Lowest level of a polyomino of 19 squares with free, hard and attractive walls

· A · · B C D · ·
E F G H I J K L M
N O P · Q R S · ·

In the union of these 19 unit squares, a particle has the energy ∫|∇ψ|² + ∮αψ², so that ∂ψ/∂n + αψ = 0 on the boundary. Here α = −1.5 along the top of E, the top of GH and the left of B; α = ∞ (hard, ψ = 0) along the left of A, the top of A and the top of BCD; and α = 0 (free, or Neumann) on every other wall. Bound the lowest eigenvalue λ, in the continuum, and decide its sign. How does λ respond to a change of one wall?

Bounds are rounded outwards (lower ones down, upper ones up). Gaps come from the printed numbers.

Along a straight run of squares, the energy per unit probability is at least the lowest level of an interval with the same length and end coefficients.

direction | runs | length | α at the ends | level ≥
along x | A | 1 | 0, ∞ | 2.467
along x | BCD | 3 | −1.5, 0 | −2.252
along x | EFGHIJKLM | 9 | 0, 0 | 0
along x | NOP, QRS | 3 | 0, 0 | 0
along y | AFO, BIQ, CJR, DKS | 3 | 0, ∞ | 0.274
along y | EN, GP | 2 | −1.5, 0 | −2.272
along y | H | 1 | −1.5, 0 | −2.631
along y | L, M | 1 | 0, 0 | 0

No square's two runs are cheaper than H's, so slicing gives λ ≥ −2.631.

From above, try a piecewise bilinear ψ with these corner values:

 ·  0  0  ·  0  0  0  0  ·  ·
 3  0  6 20  9  2  0  0  0  0
 1  2  4  6  5  2  1  0  0  0
 1  2  3  3  2  2  1  0  ·  ·

Summed over A to S, ∫|∇ψ|² = (144 + 304 + 16 + 0 + 22 + 112 + 912 + 802 + 190 + 16 + 4 + 0 + 0 + 6 + 16 + 34 + 36 + 6 + 6)/6 = 1313/3 and ∫ψ² = (144 + 412 + 16 + 0 + 88 + 376 + 3336 + 3976 + 820 + 64 + 4 + 0 + 0 + 84 + 280 + 592 + 288 + 84 + 12)/36 = 2644/9. The integral of ψ² is 1307/3 where α = −1.5. So λ ≤ −3885/5288 ≤ −0.7346.

Hersch's method gives each shared edge its own number p, and adds p∫ψ² over that edge to the energy on one side and −p∫ψ² on the other, which changes nothing in total. Each square then separates into intervals with these Robin coefficients at their ends (α at walls), and λ is at least the lowest square's level. The table gives each interval's two coefficients and its ground state, with rounded constants and coordinates measured within the square, and adds up the exact levels, each rounded down.

square | x ends: ground state | y ends: ground state | level ≥
A | (∞, 0): sin(πx/2) | (−2, ∞): sinh(1.92(1−y)) | 2.467 − 3.668 = −1.201
B | (−1.5, 1.6): sinh(1.49(1−x) + 1.7) | (−0.7, ∞): sin(0.921(1−y)) | −2.235 + 0.847 = −1.388
C | (−1.6, 1.4): cosh(1.61(1−x) + 1.3) | (−0.5, ∞): sin(1.17(1−y)) | −2.589 + 1.358 = −1.231
D | (−1.4, 0): cosh(1.54(1−x)) | (−0.6, ∞): sin(1.05(1−y)) | −2.360 + 1.108 = −1.252
E | (0, 1.3): cos(0.943x) | (0.9, −1.5): cosh(1.54y + 0.67) | 0.889 − 2.362 = −1.473
F | (−1.3, −1.6): cosh(1.95x − 0.80) | (1.1, 2): cos(1.54y − 0.62) | −3.821 + 2.361 = −1.460
G | (1.6, −0.1): sin(0.935x + 0.53) | (1, −1.5): cosh(1.53y + 0.78) | 0.874 − 2.341 = −1.467
H | (0.1, 1.7): sin(1.09(1−x) + 0.57) | (0, −1.5): cosh(1.62y) | 1.191 − 2.631 = −1.440
I | (−1.7, 1.4): cosh(1.71(1−x) + 1.2) | (1.3, 0.7): cos(1.29y − 0.79) | −2.928 + 1.658 = −1.270
J | (−1.4, 1.2): cosh(1.41(1−x) + 1.3) | (0.1, 0.5): cos(0.734y − 0.14) | −1.999 + 0.538 = −1.461
K | (−1.2, 1.1): cosh(1.21(1−x) + 1.5) | (−0.3, 0.6): sin(0.330(1−y) + 0.50) | −1.465 + 0.109 = −1.356
L | (−1.1, 1): cosh(1.11(1−x) + 1.5) | (0, 0): 1 | −1.239
M | (−1, 0): cosh(1.20(1−x)) | (0, 0): 1 | −1.440
N | (0, −0.2): cosh(0.463x) | (0, −0.9): cosh(1.12y) | −0.215 − 1.247 = −1.462
O | (0.2, 0): cos(0.433(1−x)) | (0, −1.1): cosh(1.28y) | 0.187 − 1.647 = −1.460
P | (0, 0): 1 | (0, −1): cosh(1.20y) | −1.440
Q | (0, 1.1): cos(0.890x) | (0, −1.3): cosh(1.45y) | 0.792 − 2.106 = −1.314
R | (−1.1, 1.1): exp(−1.1x) | (0, −0.1): cosh(0.322y) | −1.210 − 0.104 = −1.314
S | (−1.1, 0): cosh(1.28(1−x)) | (0, 0.3): cos(0.522y) | −1.647 + 0.272 = −1.375

Hence λ ≥ −1.473, set by E. Subdividing tightens this. Each row below uses the optimal p on its grid for the lower bound, and Rayleigh–Ritz with piecewise biquadratic functions for the upper one. The best trial state's kinetic energy is 2.31. Graded parts grow as 1:3:5:… from both ends.

parts per side | numbers p | functions | lower | upper | gap/kinetic energy | time
1 | 24 | 93 | −1.445 | −1.224 | 9.6% | 10 ms
2 equal | 124 | 339 | −1.378 | −1.262 | 5.0% | 30 ms
4 graded | 552 | 1287 | −1.317 | −1.280 | 1.6% | 80 ms
8 graded | 2320 | 5007 | −1.297 | −1.285 | 0.52% | 0.3 s
16 graded | 9504 | 19743 | −1.2905 | −1.2864 | 0.18% | 1.4 s

The attraction pulls λ below zero, which the bilinear trial state is the first to prove.

With a single wall changed, the same two methods give these enclosures of λ, for seven of the 18 walls.

wall | α | lower | upper
top of GH | −1.5 → 0 | −0.868 | −0.816
left of B | −1.5 → 0 | −1.233 | −1.224
left of A | ∞ → 0 | −1.347 | −1.343
top of A | ∞ → 0 | −1.298 | −1.290
top of E | −1.5 → 0 | −1.274 | −1.270
top of BCD | ∞ → 0 | −1.536 | −1.534
top of LM | 0 → ∞ | −1.293 | −1.286